The mixture A₃B in a one-dimensional trap, with Gaussian forces

Three bosons A of mass 2 and one particle B of mass 3 move in ℝ, each with p²/2m + ½mx² (ħ = ω = 1). A pair at distance r has V = −4 exp(−r²/2.25) for AA and V = 8 exp(−r²/2.25) for AB. E is the ground-state energy.

Bounds, including those on the pairs' levels, are rounded outwards (lower ones down, upper ones up). The gap and its percentage come from the printed numbers.

The total mass is 6 + 3 = 9. Post's identity makes H − 1/2 a sum of pair terms ½wp² + ½kr² + V, with k = mm′/9 and w = (m + m′)²/(9mm′). Bazley's projection certifies their levels.
pair | number | k | w | √(wk) | first order | level ≥
AA | 3 | 4/9 | 4/9 | 0.4444 | 0.2222 − 3.3282 | −3.3659
AB | 3 | 2/3 | 25/54 | 0.5556 | 0.2778 + 6.8339 | 3.1123
So E ≥ 0.5 − 3 × 3.3659 + 3 × 3.1123 = −0.2608.

The internal kinetic energy of A₃ can be reshared, since any normalized mix of pᵢ − P/N, pⱼ − P′/N′ and two species' relative momentum is conjugate to r, with P and P′ their total momenta. A share s from N bosons of total mass M gives like pairs w = 4s/M, and n unlike pairs √w = Σ√(s(N − 1)²/Mn) + √((M + M′)²/9MM′n). A gives 0.77 (was 2/3) to AA and 0.23 (was 1/3) to AB (0.21 s to optimize).
pair | w, rounded down | √(wk) | first order | level ≥
AA | 0.77 × 2/3 ≥ 0.51333 | 0.4776 | 0.2388 − 3.2906 | −3.3211
AB | [√(0.23 × 2/9) + √(1/6)]² ≥ 0.40236 | 0.5179 | 0.2590 + 6.8974 | 3.0736
Now E ≥ 0.5 − 3 × 3.3211 + 3 × 3.0736 = −0.2425.

From above take exp(−½Σar²), with a = 1.4 for AA and 0.039 for AB. A pair has ⟨r²⟩ = (1/2)R and ⟨exp(−r²/2.25)⟩ = (1 + R/2.25)^(−1/2), where R is its resistance in a network of conductances a. Modes within A have stiffness 3 × 1.4 + 1 × 0.039 = 4.239. Energies are rounded up.
pair | R | (1/4)a(1/m + 1/m′) | (1/4)kR | ⟨V⟩ | all such pairs
AA | 2/4.239 ≈ 0.4718 | 0.3500 | 0.0525 | −3.6368 | −9.7029
AB | (2/3)/4.239 + 1/0.1170 ≈ 8.7043 | 0.0082 | 1.4508 | 3.6257 | 15.2541
With the centre of mass, E ≤ 6.0512.

So −0.2425 ≤ E ≤ 6.0512. The gap 6.2937 is 29% of the trial state's Σ|⟨V⟩| = 21.8, and resharing gained little. Gaussians of the unrounded widths overshoot the reshared levels by totals of 0.0264 for AA and 6.0434 for AB, leaving 0.2239 for the trial state's extra kinetic energy and rounding. Whether E is above the free 2 stays open.

Changing only AB gives:
V for AB | A's share to AB | Post | reshared | upper
−8 exp(−r²/2.25) | 0.4 | −30.857 | −30.850 | −30.846
4 exp(−r²/2.25) | 0.16 | −2.134 | −2.082 | 0.012
16 exp(−r²/2.25) | 0.28 | 1.552 | 1.556 | 15.652